Forces and potentials from energy bounds for ¹Σg⁺, ³Σu⁺ and ¹Σu⁺ in Li₂He₂⁸⁺ (line with spacings R, 3R/2 and R, R = 1 bohr)

Two electrons move in the continuum around fixed nuclei: Li(1), He(1), He(2) and Li(2) lie on a line in that order, with spacings R, 3R/2 and R, where R = 1. In atomic units Ĥ = h₁ + h₂ + 1/r₁₂, with h = −∇²/2 − 3/r_Li(1) − 2/r_He(1) − 2/r_He(2) − 3/r_Li(2). Energies omit the nuclear repulsion, 2·6/1 + 4/1.5 + 2·6/2.5 + 9/3.5 ≈ 22.038. The point group is D∞h, of whose rotations about the z axis only multiples of 45° are used to sort the states. In each of the sectors ¹Σg⁺ (totally symmetric), ³Σu⁺ (transforming like z) and ¹Σu⁺, the levels are E₀ ≤ E₁ ≤ …, with each multiplet counted once. What does an enclosure of E₀ prove about the exact state?

Bounds are rounded outwards (lower ones and ρ down, upper ones up), and the factor 2λ + 2c − s is rounded up. Relative widths come from the printed numbers.

Certified lower bounds on the levels of h include −8.501 (1σg), −8.433 (1σu), −6.812 (2σg) and −6.039 (2σu). Their sums bound the levels of Ĥ, as the repulsion is positive. Bazley's projection, 1/r₁₂ ≥ (Q r₁₂ Q)⁻¹ with Q spanned by the pairs of 21 orbitals, restores part of it:

sector | some low configurations without repulsion | Bazley's E₀ ≥ | Bazley's E₁ ≥
¹Σg⁺ | (1σg)² −17.002, (1σu)² −16.866, 1σg 2σg −15.313 | −16.592 | −15.613
³Σu⁺ | 1σg 1σu −16.934, 1σu 2σg −15.245, 1σg 2σu −14.540 | −16.588 | −14.669
¹Σu⁺ | 1σg 1σu −16.934, 1σu 2σg −15.245, 1σg 2σu −14.540 | −15.624 | −14.580

A normalized ψ of K correlated Gaussians has λ = ⟨Ĥ⟩ and r = (Ĥ − λ)ψ. Even with half its kinetic energy, h is certified to stay above −16.6. So with T the electrons' kinetic energy and any s > 0, Ĥ + c ≥ (T + s)/2 for c = 33.2 + s/2. Given ρ ≤ E₁ and μ ≥ ⟨r|(Ĥ + c)⁻¹|r⟩, the weighted Temple inequality bounds λ − E₀ by ε = μ(ρ + c)/(ρ − λ). Where Bazley's bound on E₀ is closer, ε is the distance to that. The part χ of ψ orthogonal to the exact state lies above ρ and has ⟨χ|Ĥ − E₀|χ⟩ ≤ ε, so ‖χ‖² ≤ b = ε/(ρ − λ) and ⟨χ|T|χ⟩ ≤ τ = 2ε + (2λ + 2c − s)b. By hydrogen's inequality ⟨χ|1/r|χ⟩ ≤ ‖χ‖‖∇χ‖, its 1/r₁₂ is at most √(bτ), and its Σ1/r over both electrons twice that. For an operator A ≥ 0, √⟨A⟩ obeys the triangle inequality, so the exact mean lies between the two values (√⟨ψ|A|ψ⟩ ± √⟨χ|A|χ⟩)², once the larger is divided by 1 − b. Each step is rounded outwards, with μ covering the rounding of λ, and each ± has one more unit in its last digit for the rounding of the root before it.

¹Σg⁺ has ρ = −15.613, s = 5 and c = 35.7. Some smaller bases give:

K | λ | μ | ε | b | τ | √(T in ψ) ± √τ | exact T
32 | −16.5804 | 0.00402 | 0.0116 | 0.0120 | 0.423 | 2.837 ± 0.652 | [4.7, 12.4]
64 | −16.58191 | 0.000427 | 0.00886 | 0.00915 | 0.322 | 2.837 ± 0.569 | [5.1, 11.8]
128 | −16.582062 | 3.36×10⁻⁵ | 0.000697 | 0.000720 | 0.0254 | 2.836 ± 0.161 | [7.1, 9.0]

At K = 256 (40 s), λ = −16.5820730 and μ = 3.48×10⁻⁶. Rounding up, ε = 0.0000722, b = 0.0000722/0.9690730 = 7.46×10⁻⁵, τ = 2·0.0000722 + 33.24·7.46×10⁻⁵ = 0.00263 and √(bτ) = 0.000443.

A | mean in ψ | its root ± √(bound in χ) | exact mean | relative width
T | 8.04557 | 2.8365 ± 0.0514 | [7.75, 8.35] | 7.5%
1/r₁₂ | 0.34761 | 0.5896 ± 0.0212 | [0.323, 0.374] | 15%
Σ1/r_Li(1) | 2.93545 | 1.7133 ± 0.0299 | [2.83, 3.04] | 7.2%
Σ1/r_He(1) | 1.84064 | 1.3567 ± 0.0299 | [1.76, 1.93] | 9.2%

³Σu⁺ has ρ = −14.669, s = 10 and c = 38.2. Some smaller bases give:

K | λ | μ | ε | b | τ | √(T in ψ) ± √τ | exact T
32 | −16.5772 | 0.00243 | 0.0108 | 0.00566 | 0.210 | 2.844 ± 0.460 | [5.6, 11.0]
64 | −16.57823 | 0.000251 | 0.00310 | 0.00163 | 0.0604 | 2.844 ± 0.247 | [6.7, 9.6]
128 | −16.578324 | 1.80×10⁻⁵ | 0.000222 | 0.000117 | 0.00434 | 2.8440 ± 0.0660 | [7.71, 8.47]

At K = 256 (38 s), λ = −16.5783309 and μ = 2.51×10⁻⁶. Rounding up, ε = 0.0000310, b = 0.0000310/1.9093309 = 1.63×10⁻⁵, τ = 2·0.0000310 + 33.25·1.63×10⁻⁵ = 0.000604 and √(bτ) = 9.93×10⁻⁵.

A | mean in ψ | its root ± √(bound in χ) | exact mean | relative width
T | 8.08833 | 2.8440 ± 0.0247 | [7.94, 8.23] | 3.6%
1/r₁₂ | 0.342933 | 0.58560 ± 0.00998 | [0.331, 0.355] | 7.0%
Σ1/r_Li(1) | 2.94561 | 1.7163 ± 0.0142 | [2.897, 2.995] | 3.3%
Σ1/r_He(1) | 1.83399 | 1.3542 ± 0.0142 | [1.795, 1.873] | 4.3%

¹Σu⁺ has ρ = −14.58, s = 10 and c = 38.2. Some smaller bases give:

K | λ | μ | ε | b | τ | √(T in ψ) ± √τ | exact T
64 | −15.4668 | 0.00106 | 0.0283 | 0.0320 | 1.20 | 2.60 ± 1.11 | [2, 15]
128 | −15.46731 | 9.40×10⁻⁵ | 0.00251 | 0.00283 | 0.106 | 2.595 ± 0.327 | [5.1, 8.6]

At K = 256 (38 s), λ = −15.467344 and μ = 8.67×10⁻⁶. Rounding up, ε = 0.000231, b = 0.000231/0.887344 = 0.000261, τ = 2·0.000231 + 35.47·0.000261 = 0.00972 and √(bτ) = 0.00160.

A | mean in ψ | its root ± √(bound in χ) | exact mean | relative width
T | 6.73530 | 2.5952 ± 0.0987 | [6.2, 7.3] | 16%
1/r₁₂ | 1.27223 | 1.1279 ± 0.0401 | [1.18, 1.37] | 15%
Σ1/r_Li(1) | 2.55707 | 1.5991 ± 0.0567 | [2.37, 2.75] | 15%
Σ1/r_He(1) | 2.03311 | 1.4259 ± 0.0567 | [1.87, 2.20] | 16%

The total energy E is E₀ ∈ [λ − ε, λ] plus the centres' own [22.0380, 22.0381]. The virial theorem gives the force on a uniform stretch, −R dE/dR = E + ⟨T⟩:

state | E | E + ⟨T⟩ | dE/dR | the frame tends to
¹Σg⁺ | [5.4558, 5.4561] | [13.2058, 13.8061] | [−13.81, −13.20] | expand
³Σu⁺ | [5.4596, 5.4598] | [13.3996, 13.6898] | [−13.69, −13.39] | expand
¹Σu⁺ | [6.5704, 6.5708] | [12.7704, 13.8708] | [−13.9, −12.7] | expand

The exact means are ordered (with overlapping ones in braces) as follows.
T: ¹Σu⁺ < {¹Σg⁺, ³Σu⁺}
1/r₁₂: {¹Σg⁺, ³Σu⁺} < ¹Σu⁺
Σ1/r_Li(1): ¹Σu⁺ < {¹Σg⁺, ³Σu⁺}
Σ1/r_He(1): {¹Σg⁺, ³Σu⁺, ¹Σu⁺}